11 + 8 + 4 unequal charges on the sphere S³ with the Riesz repulsion 1/r²

23 classical particles lie on the unit sphere in ℝ⁴: 11 of kind A with charge q = 1, 8 of kind B with charge q = 2 and 4 of kind C with charge q = 3. A pair at chord distance r has the energy qq′ times 1/r². Enclose the lowest total energy E₀.

Bounds are rounded outwards (lower ones down, upper ones up). Unless stated otherwise, gaps come from the printed bounds.

With t = x·y = 1 − r²/2, two unit charges have f(t) = 1/(2 − 2t). The zonal polynomials of S³ are P₁ = t, P₂ = (4t² − 1)/3, P₃ = 2t³ − t, P₄ = (16t⁴ − 12t² + 1)/5, … By the addition theorem, Σ_ij z_i z_j P_k(t_ij) ≥ 0 for any weights z.

First take z = q. Then any h = Σ c_k P_k ≤ f with c₁, c₂, … ≥ 0 gives E₀ ≥ [1521c₀ − 79h(1)]/2, as Σq = 39 and Σq² = 79. That is the Delsarte–Yudin problem for M = 1521/79 ≈ 19.253 equal particles. If their low multipoles vanished, a particle's partners would have Σ t^j = M⟨t^j⟩ − 1, with the uniform average ⟨t^j⟩, that is −1, 3.8133, −1, 1.4066, −1, … The best h of degree m touches f at the nodes t of their Gauss or Radau rule, with weights w, and proves 39.5 Σ w f. The table uses the unrounded t and w.
m | t (w) | f(t) | lower bound
1 | −0.055 (18.25) | 0.4740 | 341.7
2 | −1 (3.42), 0.163 (14.83) | 0.2500, 0.5974 | 383.8
3 | −0.562 (8.12), 0.351 (10.14) | 0.3201, 0.7708 | 411.2
4 | −1 (0.92), −0.419 (8.52), 0.397 (8.81) | 0.2500, 0.3522, 0.8297 | 416.29

A single h touches f at the same t for all pairs, whatever their charges. Instead give pairs of the kinds a and b their own h_ab = c_ab + Σ G_k[a, b] P_k ≤ f. If the matrices G_k are positive semidefinite, each multipole term T_k = ½ Σ_ij q_i q_j G_k[a_i, a_j] P_k(t_ij) is nonnegative, and E is a constant plus Σ_pairs qq′(f − h_ab) + Σ T_k. A certificate of degree 3, checked in interval arithmetic, is
h_AA = 0.6658 + 0.87 P₁ + 0.654 P₂ + 0.405 P₃
h_AB = 0.6616 + 0.813 P₁ + 0.581 P₂ + 0.31 P₃
h_AC = 0.6543 + 0.768 P₁ + 0.52 P₂ + 0.248 P₃
h_BB = 0.6529 + 0.763 P₁ + 0.517 P₂ + 0.238 P₃
h_BC = 0.6436 + 0.719 P₁ + 0.462 P₂ + 0.19 P₃
h_CC = 0.633 + 0.679 P₁ + 0.414 P₂ + 0.152 P₃
The G_k pass an exact positivity test, with determinants 1.4×10⁻⁶, 3.0×10⁻⁷, 2.8×10⁻⁸. The constant is qq′c_ab for each pair, less ½q² Σ_k G_k[a, a] for each particle:
E₀ ≥ 55 × 0.6658 + 176 × 0.6616 + 132 × 0.6543 + 112 × 0.6529 + 192 × 0.6436 + 54 × 0.633 − 5.5 × 1.929 − 16 × 1.518 − 18 × 1.245 = 412.9987.

Semidefinite programs give the best certificates. The middle columns are the dual optimum's nearest shell with at least 0.05 partners, as t (partners), and are uncertified.
degree | A around A | A around B | A around C | B around B | B around C | C around C | lower bound | seconds
1 | −0.001 (10) | −0.027 (11) | −0.054 (11) | −0.054 (7) | −0.081 (8) | −0.109 (3) | 342.0 | 0.06
2 | 0.246 (7.28) | 0.206 (9.37) | 0.165 (9.01) | 0.163 (5.88) | 0.12 (5.89) | 0.075 (2.95) | 384.5 | 0.1
3 | 0.484 (5.39) | 0.418 (4.69) | 0.353 (7.61) | 0.348 (5.13) | 0.278 (3.9) | 0.205 (1.79) | 413.27 | 0.1
4 | 0.57 (4.03) | 0.485 (4.74) | 0.4 (5.32) | 0.392 (3.06) | 0.301 (5.09) | 0.207 (1.3) | 419.69 | 0.2
6 | 0.592 (3.1) | 0.501 (4.16) | 0.433 (5.9) | 0.39 (4.22) | 0.312 (3.27) | 0.229 (2.03) | 421.25 | 0.3
10 | 0.594 (2.25) | 0.502 (4.95) | 0.431 (5.95) | 0.395 (2.82) | 0.318 (4.43) | 0.237 (0.9) | 421.37 | 0.5
18 | 0.594 (2.25) | 0.502 (4.95) | 0.431 (5.95) | 0.395 (2.82) | 0.318 (4.43) | 0.237 (0.9) | 421.37 | 0.8

The best of 800 numerical descents has its nearest pairs in these ranges (up to four in a row).
pairs | t (partners) | energy of all such pairs
A around A | 0.67 to 0.49 (3.45), 0.2 to 0.19 (0.36), 0.03 to −0.19 (2.55), −0.38 to −0.58 (2) | 37.42
A around B | 0.58 to 0.41 (3.38), 0.29 to 0.25 (0.5), 0.17 (0.13), 0.08 (0.13) | 106.65
A around C | 0.5 to 0.3 (5), 0.11 (0.25), −0.1 to −0.48 (4.75), −0.67 (0.25) | 82.25
B around B | 0.45 to 0.32 (4), 0.19 (0.25), −0.25 to −0.3 (0.5), −0.39 (0.25) | 69.96
B around C | 0.37 to 0.19 (3.75), −0.34 (0.25), −0.4 to −0.72 (3.75), −0.89 (0.25) | 96.97
C around C | 0.3 to 0.18 (2), −0.55 to −0.59 (1) | 29.25
So 421.37 ≤ E₀ ≤ 422.50. Relative to the correlation energy (the 298.5 saved over random positions), the gap is 2.1% with a single h of degree 4, and with matrices 27% at degree 1, 13% at 2, 3.1% at 3, 0.94% at 4, 0.42% at 6, 0.38% at 10 and 0.38% at 18.

From unrounded values, the last gap comes from f − h on AB pairs (22%), f − h on AC pairs (11%), T₆ (10%), T₅ (10%) and other terms, each no larger (47% in all). In the degree-18 certificate, the top eigenvectors of G₁, G₂, …, times the charges, weight a C 2.52, 2.13, 1.62, 1, 0.18, −1.03 times as much as an A, against the charge ratio 3.